Anticommuting sets for the XXZ model on an open chain of three sites

Each site has a spin ½ with Pauli matrices X, Y, Z, and a string is a product of these. Enclose the lowest eigenvalue E₀ of
  (a) H = X₁X₂ + Y₁Y₂ + X₂X₃ + Y₂Y₃ + 2Z₁Z₂ + 2Z₂Z₃
  (b) H = −4X₁X₂ − 4Y₁Y₂ − 4X₂X₃ − 4Y₂Y₃ − Z₁Z₂ − Z₂Z₃
  (c) H = −3X₁X₂ − 3Y₁Y₂ − 3X₂X₃ − 3Y₂Y₃ + Z₁Z₂ + Z₂Z₃

Bounds are rounded outwards (lower ones down, upper ones up). Percentages come from the rounded numbers as printed.

(a) Giving each term its own lowest eigenvalue, E₀ ≥ −8. These terms anticommute:
  X₁X₂ with Y₂Y₃, Z₂Z₃
  Y₁Y₂ with X₂X₃, Z₂Z₃
  X₂X₃ with Z₁Z₂
  Y₂Y₃ with Z₁Z₂
A sum Σ aP of mutually anticommuting strings squares to Σ a², so it is at least −√(Σ a²). Splitting the terms into such groups,
  X₁X₂ + 2Z₂Z₃ ≥ −√(1 + 4) = −√5
  2Z₁Z₂ + Y₂Y₃ ≥ −√(4 + 1) = −√5
  Y₁Y₂ + X₂X₃ ≥ −√(1 + 1) = −√2
and E₀ ≥ −√2 − 2√5 ≥ −5.8864.

Putting a = ⟨P⟩ gives Σ⟨P⟩² ≤ 1 on any such set. These inequalities can be added with weights, even where the sets overlap. The weighted sets
  1 × {X₂X₃, Z₁Z₂}
  1 × {X₁X₂, Z₂Z₃}
  1 × {Y₁Y₂, Z₂Z₃}
  1 × {Y₂Y₃, Z₁Z₂}
add up to ⟨X₁X₂⟩² + ⟨Y₁Y₂⟩² + ⟨X₂X₃⟩² + ⟨Y₂Y₃⟩² + 2⟨Z₁Z₂⟩² + 2⟨Z₂Z₃⟩² ≤ 4. By Cauchy–Schwarz, with each squared coupling divided by its coefficient in that sum,
  ⟨H⟩² ≤ 4·(1 + 1 + 1 + 1 + 4/2 + 4/2) = 32,
so E₀ ≥ −4√2 ≥ −5.6569.

For an upper bound, take the state (unnormalized, with Z = 1 on ↑):
  |↑↓↓⟩ − 3|↓↑↓⟩ + |↓↓↑⟩ on sites 1, 2 and 3, with ⟨X₁X₂⟩ = ⟨Y₁Y₂⟩ = ⟨X₂X₃⟩ = ⟨Y₂Y₃⟩ = −6/11, ⟨Z₁Z₂⟩ = ⟨Z₂Z₃⟩ = −9/11
This gives ⟨H⟩ = −6/11 − 6/11 − 6/11 − 6/11 + 2·(−9/11) + 2·(−9/11) = −60/11 ≤ −5.4545.

Hence −5.6569 ≤ E₀ ≤ −5.4545, a gap of 3.7% of the trial energy's depth below the spectrum's mean (at 0). Numerically (uncertified) E₀ ≈ −5.4641, so the lower bound has 95% of the slack.

(b) Term by term, E₀ ≥ −18. Grouping the terms,
  −4X₁X₂ − 4Y₂Y₃ ≥ −√(16 + 16) = −4√2
  −4Y₁Y₂ − 4X₂X₃ ≥ −√(16 + 16) = −4√2
  −Z₁Z₂ − Z₂Z₃ ≥ −2 (term by term)
and E₀ ≥ −2 − 8√2 ≥ −13.3138.

The weighted sets
  4 × {Y₁Y₂, X₂X₃}
  1 × {X₁X₂, Z₂Z₃}
  3 × {X₁X₂, Y₂Y₃}
  1 × {Y₂Y₃, Z₁Z₂}
add up to 4⟨X₁X₂⟩² + 4⟨Y₁Y₂⟩² + 4⟨X₂X₃⟩² + 4⟨Y₂Y₃⟩² + ⟨Z₁Z₂⟩² + ⟨Z₂Z₃⟩² ≤ 9. By Cauchy–Schwarz,
  ⟨H⟩² ≤ 9·(16/4 + 16/4 + 16/4 + 16/4 + 1 + 1) = 162,
so E₀ ≥ −9√2 ≥ −12.7280.

For an upper bound, take the state:
  4|↑↑↓⟩ + 5|↑↓↑⟩ − 2|↑↓↓⟩ + 4|↓↑↑⟩ − 3|↓↑↓⟩ − 2|↓↓↑⟩ on sites 1, 2 and 3, with ⟨X₁X₂⟩ = ⟨Y₁Y₂⟩ = ⟨X₂X₃⟩ = ⟨Y₂Y₃⟩ = 26/37, ⟨Z₁Z₂⟩ = ⟨Z₂Z₃⟩ = −17/37
This gives ⟨H⟩ = −4·(26/37) − 4·(26/37) − 4·(26/37) − 4·(26/37) + 17/37 + 17/37 = −382/37 ≤ −10.3243.

Hence −12.7280 ≤ E₀ ≤ −10.3243, a gap of 23% of the trial energy's depth below the spectrum's mean (at 0). Numerically E₀ ≈ −10.3578, so the lower bound has 99% of the slack.

(c) Term by term, E₀ ≥ −14. Grouping the terms,
  −3X₁X₂ − 3Y₂Y₃ ≥ −√(9 + 9) = −3√2
  −3Y₁Y₂ − 3X₂X₃ ≥ −√(9 + 9) = −3√2
  Z₁Z₂ + Z₂Z₃ ≥ −2 (term by term)
and E₀ ≥ −2 − 6√2 ≥ −10.4853.

The weighted sets
  3 × {Y₁Y₂, X₂X₃}
  1 × {X₁X₂, Z₂Z₃}
  2 × {X₁X₂, Y₂Y₃}
  1 × {Y₂Y₃, Z₁Z₂}
add up to 3⟨X₁X₂⟩² + 3⟨Y₁Y₂⟩² + 3⟨X₂X₃⟩² + 3⟨Y₂Y₃⟩² + ⟨Z₁Z₂⟩² + ⟨Z₂Z₃⟩² ≤ 7. By Cauchy–Schwarz,
  ⟨H⟩² ≤ 7·(9/3 + 9/3 + 9/3 + 9/3 + 1 + 1) = 98,
so E₀ ≥ −7√2 ≥ −9.8995.

For an upper bound, take the state:
  3|↑↑↓⟩ + 5|↑↓↑⟩ − 2|↑↓↓⟩ + 3|↓↑↑⟩ − 3|↓↑↓⟩ − 2|↓↓↑⟩ on sites 1, 2 and 3, with ⟨X₁X₂⟩ = ⟨Y₁Y₂⟩ = ⟨X₂X₃⟩ = ⟨Y₂Y₃⟩ = 7/10, ⟨Z₁Z₂⟩ = ⟨Z₂Z₃⟩ = −17/30
This gives ⟨H⟩ = −3·(7/10) − 3·(7/10) − 3·(7/10) − 3·(7/10) − 17/30 − 17/30 = −143/15 ≤ −9.5333.

Hence −9.8995 ≤ E₀ ≤ −9.5333, a gap of 3.8% of the trial energy's depth below the spectrum's mean (at 0). Numerically E₀ ≈ −9.5440, so the lower bound has 97% of the slack.